Where Temple's bound loses for ¹Σ⁺, ³Σ⁺ and ³Π in Be₂H⁷⁺ (line with spacings R and 3R/2, R = 0.8 bohr)

Two electrons move in the continuum around fixed nuclei: Be(1), Be(2) and H lie on a line in that order, with spacings R and 3R/2, where R = 0.8. In atomic units Ĥ = h₁ + h₂ + 1/r₁₂, with h = −∇²/2 − 4/r_Be(1) − 4/r_Be(2) − 1/r_H. Energies omit the nuclear repulsion, 16/0.8 + 4/1.2 + 4/2 ≈ 25.333. The point group is C∞v, of whose rotations about the z axis only multiples of 45° are used to sort the states. In each of the sectors ¹Σ⁺ (totally symmetric), ³Σ⁺ and ³Π (transforming like x), the levels are E₀ ≤ E₁ ≤ …, with each multiplet counted once. How is a trial function's residual spread over kinetic energy, and what does weighting it gain?

Bounds are rounded outwards (lower ones and ρ down, upper ones up), and gaps and percentages come from the printed numbers. Gaps, w and w·m are rounded up, and shares of ‖r‖² down.

Certified lower bounds on the levels of h include −14.798 (1σ), −11.921 (2σ), −6.665 (1π), −5.854 (3σ), −5.086 (4σ) and −4.330 (2π). Their sums bound the levels of Ĥ, as the repulsion is positive. Bazley's projection, 1/r₁₂ ≥ (Q r₁₂ Q)⁻¹ with Q spanned by the pairs of 37 orbitals, restores part of it:

sector | some low configurations without repulsion | Bazley's E₀ ≥ | Bazley's E₁ ≥
¹Σ⁺ | (1σ)² −29.596, 1σ 2σ −26.719, (2σ)² −23.842 | −27.773 | −24.461
³Σ⁺ | 1σ 2σ −26.719, 1σ 3σ −20.652, 1σ 4σ −19.884 | −25.519 | −19.808
³Π | 1σ 1π −21.463, 1σ 2π −19.128, 2σ 1π −18.586 | −20.370 | −18.318

For a normalized ψ of K symmetrized correlated Gaussians, λ = ⟨Ĥ⟩ is an upper bound and r = (Ĥ − λ)ψ is the residual. If λ < ρ ≤ E₁, then (Ĥ − E₀)(Ĥ − ρ) ≥ 0, which gives Temple's E₀ ≥ λ − ‖r‖²/(ρ − λ). Even with half its kinetic energy, h is certified to stay above −24. So with T the electrons' kinetic energy and any s > 0, Ĥ + c ≥ (T + s)/2 for c = 48 + s/2. Dividing the product by Ĥ + c discounts the residual's short wavelengths, and gives the weighted bound E₀ ≥ λ − μ(ρ + c)/(ρ − λ) for a certified μ ≥ 2⟨r|(T + s)⁻¹|r⟩. Both norms are rounded up far enough to cover the rounding of λ.

Both norms come from m(t) = ⟨r|exp(−tT)|r⟩, in which kinetic energies above about 1/t are damped: ‖r‖² = m(0), and μ must be at least 2∫exp(−st)m(t)dt over t > 0. That integrand is convex, so trapezoids overestimate it, and any μ ≥ Σ w·m will do. The weight w is exp(−st) times the lengths of the intervals beside t, with 2/s for the unbounded one. Each sector's first table has m for several bases, and that sum for the largest, all rounded up. Its second compares some smaller bases' gaps with their error, estimated by the height δ of their λ above the best one.

¹Σ⁺ has ρ = −24.461, s = 10 and c = 53:

t | m, K = 16 | m, K = 64 | m, K = 256 | w | w·m
0 | 57.4 | 10.3 | 1.44 | 2.00×10⁻⁷ | 2.88×10⁻⁷
2×10⁻⁷ | not computed | not computed | 0.176 | 1.00×10⁻⁶ | 1.76×10⁻⁷
1×10⁻⁶ | not computed | not computed | 0.0461 | 4.80×10⁻⁶ | 2.22×10⁻⁷
5×10⁻⁶ | not computed | 2.58 | 0.0150 | 1.90×10⁻⁵ | 2.85×10⁻⁷
2×10⁻⁵ | not computed | 0.909 | 0.00549 | 9.50×10⁻⁵ | 5.22×10⁻⁷
0.0001 | 21.4 | 0.296 | 0.00175 | 0.000480 | 8.40×10⁻⁷
0.0005 | 6.81 | 0.0885 | 0.000555 | 0.00190 | 1.06×10⁻⁶
0.002 | 2.14 | 0.0272 | 0.000188 | 0.00932 | 1.76×10⁻⁶
0.01 | 0.466 | 0.00544 | 3.26×10⁻⁵ | 0.0435 | 1.42×10⁻⁶
0.05 | 0.0629 | 0.000604 | 2.73×10⁻⁶ | 0.116 | 3.17×10⁻⁷
0.2 | 0.00745 | 6.48×10⁻⁵ | 2.28×10⁻⁷ | 0.0474 | 1.09×10⁻⁸

The sum is at most 6.91×10⁻⁶. With μ = 6.91×10⁻⁶ and λ = −27.6569763 the gap is 6.91×10⁻⁶·28.539/3.1959763 ≤ 0.0000618, against Temple's 1.44/3.1959763 ≤ 0.451. So E₀ ∈ [−27.6570381, −27.6569763].

K | λ | δ | ‖r‖² | μ | Temple gap/δ | weighted gap/δ
4 | −27.117 | 0.540 | 120 | 0.883 | 84 | 18
8 | −27.512 | 0.145 | 87.4 | 0.313 | 198 | 20
16 | −27.624 | 0.0330 | 57.4 | 0.0770 | 550 | 21
32 | −27.6525 | 0.00448 | 25.9 | 0.0108 | 1811 | 22
64 | −27.65657 | 0.000406 | 10.3 | 0.00107 | 7939 | 24

³Σ⁺ has ρ = −19.808, s = 10 and c = 53:

t | m, K = 16 | m, K = 64 | m, K = 256 | w | w·m
0 | 51.7 | 8.16 | 1.55 | 2.00×10⁻⁷ | 3.10×10⁻⁷
2×10⁻⁷ | not computed | not computed | 0.163 | 1.00×10⁻⁶ | 1.63×10⁻⁷
1×10⁻⁶ | not computed | not computed | 0.0416 | 4.80×10⁻⁶ | 2.00×10⁻⁷
5×10⁻⁶ | not computed | 1.17 | 0.0118 | 1.90×10⁻⁵ | 2.25×10⁻⁷
2×10⁻⁵ | not computed | 0.492 | 0.00488 | 9.50×10⁻⁵ | 4.64×10⁻⁷
0.0001 | 12.3 | 0.157 | 0.00179 | 0.000480 | 8.60×10⁻⁷
0.0005 | 2.88 | 0.0433 | 0.000629 | 0.00190 | 1.20×10⁻⁶
0.002 | 1.07 | 0.0136 | 0.000213 | 0.00932 | 1.99×10⁻⁶
0.01 | 0.260 | 0.00295 | 3.72×10⁻⁵ | 0.0435 | 1.62×10⁻⁶
0.05 | 0.0289 | 0.000334 | 3.63×10⁻⁶ | 0.116 | 4.22×10⁻⁷
0.2 | 0.00248 | 3.20×10⁻⁵ | 3.31×10⁻⁷ | 0.0474 | 1.57×10⁻⁸

The sum is at most 7.47×10⁻⁶. With μ = 7.47×10⁻⁶ and λ = −25.4829683 the gap is 7.47×10⁻⁶·33.192/5.6749683 ≤ 0.0000437, against Temple's 1.55/5.6749683 ≤ 0.274. So E₀ ∈ [−25.4830120, −25.4829683].

K | λ | δ | ‖r‖² | μ | Temple gap/δ | weighted gap/δ
4 | −25.134 | 0.349 | 133 | 0.661 | 72 | 12
8 | −25.380 | 0.103 | 89.3 | 0.190 | 156 | 11
16 | −25.465 | 0.0180 | 51.7 | 0.0415 | 508 | 14
32 | −25.4806 | 0.00237 | 20.0 | 0.00542 | 1488 | 13
64 | −25.48275 | 0.000218 | 8.16 | 0.000563 | 6596 | 15

³Π has ρ = −18.318, s = 10 and c = 53 (its Gaussians also reach ³Φ, which Bazley's bound puts above −16.698):

t | m, K = 16 | m, K = 64 | m, K = 256 | w | w·m
0 | 24.1 | 5.37 | 1.63 | 5.00×10⁻⁶ | 8.15×10⁻⁶
5×10⁻⁶ | not computed | not computed | 0.0778 | 2.00×10⁻⁵ | 1.56×10⁻⁶
2×10⁻⁵ | not computed | 0.600 | 0.0271 | 9.50×10⁻⁵ | 2.58×10⁻⁶
0.0001 | 7.05 | 0.234 | 0.00952 | 0.000480 | 4.57×10⁻⁶
0.0005 | 2.18 | 0.0817 | 0.00360 | 0.00190 | 6.84×10⁻⁶
0.002 | 0.945 | 0.0322 | 0.00148 | 0.00932 | 1.38×10⁻⁵
0.01 | 0.311 | 0.00845 | 0.000415 | 0.0435 | 1.81×10⁻⁵
0.05 | 0.0499 | 0.00118 | 5.86×10⁻⁵ | 0.116 | 6.80×10⁻⁶
0.2 | 0.00573 | 0.000118 | 5.42×10⁻⁶ | 0.0474 | 2.57×10⁻⁷

The sum is at most 6.27×10⁻⁵. With μ = 6.28×10⁻⁵ and λ = −20.33815 the gap is 6.28×10⁻⁵·34.682/2.02015 ≤ 0.00108, against Temple's 1.63/2.02015 ≤ 0.807. So E₀ ∈ [−20.33923, −20.33815].

K | λ | δ | ‖r‖² | μ | Temple gap/δ | weighted gap/δ
1 | −18.374 | 1.96 | 59.8 | 1.95 | 545 | 616
2 | −19.339 | 0.999 | 71.6 | 1.60 | 70 | 54
4 | −20.046 | 0.292 | 65.4 | 0.469 | 130 | 32
8 | −20.246 | 0.0922 | 44.3 | 0.150 | 249 | 29
16 | −20.317 | 0.0212 | 24.1 | 0.0384 | 569 | 31

At most 2.72 m(t) of ‖r‖² can lie at kinetic energies T < 1/t, so the rest lies higher. That share is shown for the largest basis, using a lower bound on its ‖r‖². The table also gives the factors by which the error and the two norms fall as K grows, and the enclosure's width relative to the ionization energy (the ion's ground energy, from a separate trial function, less this level's upper bound: −14.790 + 27.656 = 12.866 for ¹Σ⁺, −14.790 + 25.482 = 10.692 for ³Σ⁺, −14.790 + 20.338 = 5.548 for ³Π).

sector | share of ‖r‖² | K | δ falls by | μ by | ‖r‖² by | width | seconds for the largest basis
¹Σ⁺ | 1 − 2.72·0.0461/1.43 ≥ 91% at T > 1000000 | 16 → 64 | 81 | 72 | 5.6 | 0.00048% | 41
³Σ⁺ | 1 − 2.72·0.163/1.54 ≥ 71% at T > 5000000 | 16 → 64 | 83 | 74 | 6.3 | 0.00041% | 41
³Π | 1 − 2.72·0.0778/1.62 ≥ 86% at T > 200000 | 4 → 16 | 14 | 12 | 2.7 | 0.019% | 65